The anatomy of a DQG certificate for LiCN with N–C–Li at 135°, (6e, 8o)

The model geometry is linear, with these bond lengths in Å: C–N 1.17; Li–C 1.91. From there the angle N–C–Li is set to 135°. H is the Coulomb Hamiltonian of 6 electrons in the 8 natural orbitals of a ¹A′ CASSCF/cc-pVDZ solution, with 5 inner orbitals (5 a′) kept full. This finite model is defined by its integrals in double precision, and its lower bounds say nothing about the continuum.

Orbitals (Cs labels; main atomic weights; outer means beyond the valence shells):
1 (a′): on N; N 2p 55%, N 2s 38%
2 (a″): π(C–N); N 2p 55%, C 2p 44%
3 (a′): in-plane π(C–N); N 2p 54%, C 2p 44%
4 (a′): in-plane π*(C–N); C 2p 52%, N 2p 45%
5 (a″): π*(C–N); C 2p 53%, N 2p 44%
6 (a′): outer
7 (a′), 8 (a″): outer N d

The determinant Φ with occupations |22200000⟩ lies at −99.7754 hartree. E is H's lowest singlet eigenvalue, in millihartree (mEh) from there, and −E will be called the correlation energy. Which spin and symmetry blocks of the D, Q and G conditions carry the lower bound, and which squares hold its slack?

Energy bounds are rounded outwards (lower ones down, upper ones up). The gaps and percentages that follow come from the printed numbers, except the channels' shares in Φ and Ψ, which are rounded to add up to 100%.

⟨H⟩ is linear in the one- and two-electron density matrices (the moments), so its minimum under conditions that every state obeys is a lower bound, here certified in interval arithmetic. The minimizing moments are called the optimum. With annihilators a, occupations n = a†a and their total N, ⟨B†B⟩ ≥ 0 for any linear combination B of monomials aa (D), a†a† (Q) or a†a (G). For aaa (T1) or a†aa (T2), the three-electron terms cancel in ⟨B†B + BB†⟩ ≥ 0. T2′ is ⟨B†B + CC†⟩ ≥ 0, where C is of type a†aa and B adds single annihilators to it. The moments are spin-invariant, and obey the sum rules ⟨X(N − 6)⟩ = ⟨XS_z⟩ = 0 for X = 1 or a†a. So the 6 electrons form 6 singlet and 9 triplet pairs, and the 10 holes 15 and 30. The singlet operators are P(p,q) = (a_p↑a_q↓ + a_q↑a_p↓)/√2, P(p,p) = a_p↑a_p↓ and C(p,q) = (a†_p↑a_q↑ + a†_p↓a_q↓)/√2, and the triplets are represented by R(p,q) = a_p↑a_q↑ and M(p,q) = a†_p↑a_q↓. Each condition thus splits into a singlet and a triplet channel, which are matrices with a row for each operator.

Full CI (606 ¹A′ functions) gives a state Ψ with the leading weights |22200000⟩ 0.930, |21111000⟩ 0.019, |22020000⟩ 0.014, |20202000⟩ 0.014, |11201100⟩ 0.0034, |12110100⟩ 0.0034 and occupations 1.974, 1.941, 1.940, 0.062, 0.061, 0.014, 0.004, 0.004. Ψ proves E ≤ −124.887 and is numerically exact, so a lower bound's gap to that is its own slack. DQG gives E ≥ −136.15 in 0.5 s, a gap of 11.263 mEh, or 9.0% of the correlation energy.

The multipliers found write H − L = Σ w B†B, with L the bound and w ≥ 0 in mEh, up to the sum rules and the spin average. So in Φ the squares add up to −L = 136.15 mEh. These are the largest, with the leading terms of each normalized B (all such details are uncertified).
block | terms of B that annihilate Φ | its other terms | w | ⟨B†B⟩ in Φ | product
G singlet A′ | 0.65 C(1,6) + 0.36 C(3,4) + 0.36 C(2,8) + … | 0.14 C(4,3) + 0.13 C(5,2) − 0.08 C(1,1) + 0.08 C(6,1) + 0.04 C(3,3) + … | 1249 | 0.044 | 55.0
G singlet A′ | 0.58 C(2,8) − 0.57 C(3,7) − 0.40 C(1,6) + … | −0.08 C(5,2) − 0.08 C(4,3) + 0.05 C(4,1) + 0.05 C(1,1) − 0.05 C(6,1) + … | 1308 | 0.020 | 26.2
G singlet A′ | 0.60 C(1,6) − 0.48 C(3,4) − 0.47 C(2,5) + … | −0.10 C(4,3) − 0.09 C(5,2) + 0.05 C(1,1) − 0.04 C(3,3) − 0.02 C(6,1) + … | 586 | 0.018 | 10.5
G singlet A″ | 0.68 C(2,7) + 0.67 C(3,8) + 0.22 C(1,5) + … | 0.06 C(5,1) + 0.04 C(7,2) + 0.04 C(8,3) − 0.01 C(6,2) | 1288 | 0.0076 | 9.79
That is 75% of the sum.

In Ψ they add up to the gap, and the bound would be exact if every B annihilated Ψ. These are the largest there.
block | terms of B that annihilate Φ | its other terms | w | ⟨B†B⟩ in Ψ | product
G singlet A′ | 0.60 C(1,6) − 0.48 C(3,4) − 0.47 C(2,5) + … | −0.10 C(4,3) − 0.09 C(5,2) + 0.05 C(1,1) − 0.04 C(3,3) − 0.02 C(6,1) + … | 586 | 0.0012 | 0.703
G singlet A′ | 0.65 C(1,6) + 0.36 C(3,4) + 0.36 C(2,8) + … | 0.14 C(4,3) + 0.13 C(5,2) − 0.08 C(1,1) + 0.08 C(6,1) + 0.04 C(3,3) + … | 1249 | 0.00058 | 0.724
G triplet A′ | 0.43 M(6,6) + 0.42 M(2,5) + 0.42 M(1,1) + … | −0.07 M(5,2) − 0.07 M(4,3) − 0.02 M(6,1) + 0.01 M(4,1) | 807 | 0.00088 | 0.710
G singlet A′ | 0.58 C(3,4) − 0.57 C(2,5) + 0.28 C(5,5) + … | 0.27 C(2,2) − 0.27 C(3,3) + … | 266 | 0.0024 | 0.638
That is 25% of the sum.

Each channel's share of those two sums, over all its squares before rounding, and the bound without it:
channel | rows | in Φ | in Ψ | E ≥ without it | factor on the gap
D singlet | 36 | 8% | 13% | −144.52 | ×1.74
D triplet | 28 | 1% | 10% | −142.89 | ×1.60
Q singlet | 36 | 6% | 3% | −141.82 | ×1.50
Q triplet | 28 | < 1% | 3% | −136.22 | ×1.01
G singlet | 64 | 77% | 54% | −573 | ×39.8
G triplet | 64 | 8% | 17% | −141.40 | ×1.47

Without the G singlet, the optimum violates G, for example on orbitals 2 [π(C–N)], 3 [in-plane π(C–N)], 4 [in-plane π*(C–N)] and 5 [π*(C–N)]. Take B₁ = a†₄↑a₃↑, B₂ = a†₂↑a₅↑ and B₃ = a†₂↓a₅↓.
rounded mean of | Ψ | optimum
B₁†B₁ = n₃↑(1−n₄↑) = n₃↑ − n₃↑n₄↑ | 0.966 | 0.866
B₂†B₂ = (1−n₂↑)n₅↑ = n₅↑ − n₂↑n₅↑ | 0.027 | 0.119
B₃†B₃ = (1−n₂↓)n₅↓ = n₅↓ − n₂↓n₅↓ | 0.027 | 0.119
B₁†B₂ = a†₃↑a₄↑a†₂↑a₅↑ = −a†₂↑a†₃↑a₅↑a₄↑ | −0.054 | −0.318
B₁†B₃ = a†₃↑a₄↑a†₂↓a₅↓ = −a†₂↓a†₃↑a₅↓a₄↑ | −0.079 | −0.323
B₂†B₃ = a†₅↑a₂↑a†₂↓a₅↓ = −a†₂↓a†₅↑a₅↓a₂↑ | 0.010 | −0.002
For B = B₁ + B₂ + B₃, the last column gives ⟨B†B⟩ = 0.866 + 0.119 + 0.119 − 2×0.318 − 2×0.323 − 2×0.002 = −0.182, against 0.774 in Ψ.

Without the D singlet, the optimum violates D, for example on orbitals 2 [π(C–N)], 5 [π*(C–N)] and 6 [outer]. Take B₁ = a₂↓a₂↑, B₂ = a₅↓a₅↑ and B₃ = a₆↓a₆↑.
rounded mean of | Ψ | optimum
B₁†B₁ = n₂↑n₂↓ | 0.957 | 0.957
B₂†B₂ = n₅↑n₅↓ | 0.018 | 0.020
B₃†B₃ = n₆↑n₆↓ | 0.003 | −0.001
B₁†B₂ = a†₂↑a†₂↓a₅↓a₅↑ | −0.120 | −0.144
B₁†B₃ = a†₂↑a†₂↓a₆↓a₆↑ | −0.006 | −0.041
B₂†B₃ = a†₅↑a†₅↓a₆↓a₆↑ | 0.003 | −0.005
The last column's −0.001 for B₃ is already impossible, and the cross terms make it worse. For B = B₁ + 4B₂ + 4B₃, ⟨B†B⟩ = 0.957 + 16×0.020 − 16×0.001 − 8×0.144 − 8×0.041 − 32×0.005 = −0.379, against 0.381 in Ψ.

Without the D triplet, the optimum violates D, for example on orbitals 1 [on N] and 6 [outer]. For B = a₆↑a₁↑, B†B = n₁↑n₆↑ has the rounded mean 0.000 in Ψ, but −0.003 in that optimum.

Without the Q singlet, the optimum violates Q, for example on orbitals 1 [on N] and 4 [in-plane π*(C–N)]. Take B₁ = a†₄↑a†₄↓ and B₂ = a†₁↑a†₁↓.
rounded mean of | Ψ | optimum
B₁†B₁ = (1−n₄↑)(1−n₄↓) = 1 − n₄↑ − n₄↓ + n₄↑n₄↓ | 0.957 | 0.956
B₂†B₂ = (1−n₁↑)(1−n₁↓) = 1 − n₁↑ − n₁↓ + n₁↑n₁↓ | 0.007 | 0.003
B₁†B₂ = a₄↓a₄↑a†₁↑a†₁↓ = a†₁↑a†₁↓a₄↓a₄↑ | −0.043 | −0.091
In the last column the cross term's size exceeds the Cauchy–Schwarz limit √(0.956×0.003) = 0.054. For B = B₁ + 8B₂, ⟨B†B⟩ = 0.956 + 64×0.003 − 16×0.091 = −0.308, against 0.717 in Ψ.

Without the G triplet, the optimum violates G, for example on orbitals 1 [on N] and 6 [outer]. Take B₁ = a†₆↑a₆↓ and B₂ = a†₁↑a₁↓.
rounded mean of | Ψ | optimum
B₁†B₁ = (1−n₆↑)n₆↓ = n₆↓ − n₆↑n₆↓ | 0.0038 | 0.0020
B₂†B₂ = (1−n₁↑)n₁↓ = n₁↓ − n₁↑n₁↓ | 0.0059 | 0.0014
B₁†B₂ = a†₆↓a₆↑a†₁↑a₁↓ = a†₁↑a†₆↓a₆↑a₁↓ | −0.0035 | −0.0039
In the last column the cross term's size exceeds the Cauchy–Schwarz limit √(0.0020×0.0014) = 0.0017. For B = B₁ + B₂, ⟨B†B⟩ = 0.0020 + 0.0014 − 2×0.0039 = −0.0044, against 0.0027 in Ψ.

Dropping a single symmetry block of G gives these lower bounds, and factors on the gap.
symmetry | rows | singlet | triplet
A′ | 34 | −565 (×39.1) | −140.89 (×1.42)
A″ | 30 | −168.8 (×3.90) | −137.29 (×1.10)

Adding three-index channels to DQG, one at a time:
added | rows | E ≥ | gap closed | seconds
T1 doublet | 168 | −131.68 | 40% | 1.1
T1 quartet | 56 | −135.17 | 8.7% | 0.8
T2′ doublet | 520 | −125.727 | 93% | 5.7
T2′ quartet | 224 | −130.52 | 50% | 1.2
all four | 968 | −125.726 | 93% | 7.6